Ground-state bootstrap of coupled anharmonic modes

On the whole of ℝ³, with ħ = 1, H = ½(p_x² + p_y² + p_z²) + V and
  V = 0.5x² + 0.5x⁴ + y² + 0.25y⁴ − 0.5z² + 0.25z⁴ + x²y² − 0.1xy − 0.1y²z.
Bound the ground energy E₀ on both sides.

Bounds, including derived ones, are rounded outwards (lower ones down, upper ones up). Widths and growth factors come from the printed numbers.

The ground state is invariant under (x, y) → (−x, −y). The partial derivatives of V are
  V_x = 2x³ + 2xy² + x − 0.1y
  V_y = 2x²y + y³ − 0.2yz − 0.1x + 2y
  V_z = z³ − 0.1y² − z
Stationarity, ⟨[H, O]⟩ = 0, gives
  O = xp_x: ⟨p_x²⟩ = 2⟨x⁴⟩ + 2⟨x²y²⟩ + ⟨x²⟩ − 0.1⟨xy⟩
  O = yp_y: ⟨p_y²⟩ = 2⟨x²y²⟩ + ⟨y⁴⟩ − 0.2⟨y²z⟩ − 0.1⟨xy⟩ + 2⟨y²⟩
  O = zp_z: ⟨p_z²⟩ = ⟨z⁴⟩ − 0.1⟨y²z⟩ − ⟨z²⟩
  O = p_z: ⟨z³⟩ − 0.1⟨y²⟩ − ⟨z⟩ = 0
  O = xp_y − yp_x: −⟨xy³⟩ − 0.2⟨xyz⟩ − 0.1⟨x²⟩ + ⟨xy⟩ + 0.1⟨y²⟩ = 0
So E₀ = ⟨ε⟩, with ε = 1.5x⁴ + 3x²y² + 0.75y⁴ + 0.75z⁴ − 0.25y²z + x² − 0.2xy + 2y² − z².

Every state has ⟨O†O⟩ ≥ 0, and the ground state also has ⟨O†[H, O]⟩ ≥ 0, as O cannot lower its energy. For O = ∂_x + W, with a polynomial W, these are ⟨P⟩ ≥ 0 and ⟨N⟩ ≥ 0, where
  P = xV_x + W² − W_x, N = ½V_xx − 2WV_x + 0.5|∇W|², and likewise in the other variables.

From below:
  O = ∂_x + 1.5x: P₁ = 2x⁴ + 2x²y² + 3.25x² − 0.1xy − 1.5
  O = ∂_y + 1.7y: P₂ = 2x²y² + y⁴ − 0.2y²z − 0.1xy + 4.89y² − 1.7
  O = ∂_z + 0.4z − 0.1x² − 0.1y²: P₃ = 0.01x⁴ + 0.02x²y² + 0.01y⁴ + z⁴ − 0.08x²z − 0.18y²z − 0.84z² − 0.4
  ε − 0.5P₁ − 0.5P₂ − 0.5P₃ = 0.495x⁴ + 0.99x²y² + 0.245y⁴ + 0.25z⁴ + 0.04x²z − 0.06y²z − 0.625x² − 0.1xy − 0.445y² − 0.58z² + 1.8
This equals 1.17 + Σ vᵀGv, where the positive pivots of G's Gaussian elimination show that it is a sum of squares:
  v = (z², y², xy, x², 1), G = [0.25, −0.0145, 0.006, −0.0165, −0.29; −0.0145, 0.245, 0, 0.33, −0.24; 0.006, 0, 0.33, 0, −0.043; −0.0165, 0.33, 0, 0.495, −0.3325; −0.29, −0.24, −0.043, −0.3325, 0.63], pivots ≈ 0.25, 0.24, 0.33, 0.050, 0.019
  v = (yz, xz, y, x), G = [0.029, −0.006, −0.03, 0; −0.006, 0.033, 0, 0.02; −0.03, 0, 0.035, −0.007; 0, 0.02, −0.007, 0.04], pivots ≈ 0.029, 0.032, 0.0028, 0.024
Hence E₀ ≥ 1.17.

From above:
  O = ∂_x + 2.1x: N₄ = −8.4x⁴ − 8.4x²y² − 1.2x² + 0.42xy + y² + 2.705
  O = ∂_y + 2y: N₅ = −8x²y² − 4y⁴ + 0.8y²z + x² + 0.4xy − 6.5y² − 0.1z + 3
  O = ∂_z + 1.9z: N₆ = −3.8z⁴ + 0.38y²z + 5.3z² + 1.305
  −ε − 0.26N₄ − 0.26N₅ − 0.21N₆ − 0.01V_z = 0.684x⁴ + 1.264x²y² + 0.29y⁴ + 0.048z⁴ − 0.0378y²z − 0.01z³ − 0.948x² − 0.0132xy − 0.569y² − 0.113z² + 0.036z − 1.75735
This equals −2.2 + vᵀGv:
  v = (z², y², xy, x², z, 1), G = [0.048, 0, 0, 0, −0.005, −0.063; 0, 0.29, 0, 0.38, −0.0189, −0.2845; 0, 0, 0.504, 0, 0, −0.0066; 0, 0.38, 0, 0.684, 0, −0.474; −0.005, −0.0189, 0, 0, 0.013, 0.018; −0.063, −0.2845, −0.0066, −0.474, 0.018, 0.44265], pivots ≈ 0.048, 0.29, 0.50, 0.19, 0.0080, 0.021
Hence E₀ ≤ 2.2.

Give weight 1 to x, y and z and weight 2 to each momentum. Both conditions, for all O up to a total weight, and stationarity, for products of two such O, form a semidefinite program in the moments. Its least and greatest ⟨H⟩ bound E₀, and its duals are checked exactly. The width between the bounds is relative to the zero-point energy, E₀ − min V ≈ 1.96.

constraints | free moments | lower | upper | width | seconds
⟨V⟩ with position moments only | 18 | −0.2501 | none | — | 0.02
weight 2, without ⟨O†[H, O]⟩ ≥ 0 | 16 | 1.26 | none | — | 0.04
weight 2 (13 operators) | 24 | 1.26 | 2.14 | 0.45 | 0.06
weight 3 (32 operators) | 68 | 1.6979 | 1.791 | 0.048 | 0.3
weight 4 (71 operators) | 135 | 1.705904 | 1.7101 | 0.0021 | 4
weight 5 (140 operators) | 274 | 1.70595974 | 1.705980 | 1.0×10⁻⁵ | 67

Trial states give E₀ ≤ 1.7089 (Hartree product) and E₀ ≤ 1.70596010 (24 oscillator states a variable). The bootstrap's upper bound passes the first at weight 5.

With constraints left out at weight 3, each bound's distance from the opposite end of the best interval, [1.70595974, 1.70596010], grows by the factor in brackets:

restriction | lower | upper
momenta appear in no product | 1.692 (×1.7) | 2.10 (×4.6)
no O above weight 2 mixes variables | 1.669 (×4.6) | 1.84 (×1.6)
no O above weight 2 mixes three variables | 1.6979 (×1.0) | 1.791 (×1.0)
no O of weight 3 acts on x | 1.58 (×16) | 1.98 (×3.2)
no O of weight 3 acts on z | 1.42 (×35) | 1.91 (×2.4)

The same constraints bound other means. The further columns are uncertified.

mean of | certified at weight 3 | a loose optimum at weight 2, without ⟨O†[H, O]⟩ ≥ 0 | Hartree product state
z | [−0.13, 0.24] | 0.012 | 0.050
x² | [0.2786, 0.2861] | 0.3443 | 0.28
y² | [0.2711, 0.2775] | 0.30 | 0.27
z² | [0.58, 0.78] | 1.18 | 0.67
xy | [0.0017, 0.0058] | 0.0064 | 0 within 10⁻⁴
y²z² | [0.158, 0.232] | 0.35 | 0.18
x²z² | [0.162, 0.246] | 0.41 | 0.19
x⁴ | [0.225, 0.238] | 0.1914 | 0.23
p_x² | [0.885, 0.900] | 0.73 | 0.89

The loose optimum has ⟨x⁴⟩/⟨x²⟩² = 1.61, while the true ratio is in [2.74, 3.07]. The covariance of x and y is in [0.0017, 0.0058], so they are correlated. O = x + 0.31y − 0.01xz + 0.02yz − 0.06x³ has zero mean, ⟨O[H, O]⟩ ≤ 0.5023 and ⟨O²⟩ ≥ 0.2795, so E₁ − E₀ ≤ 1.798 (diagonalization gives 0.726).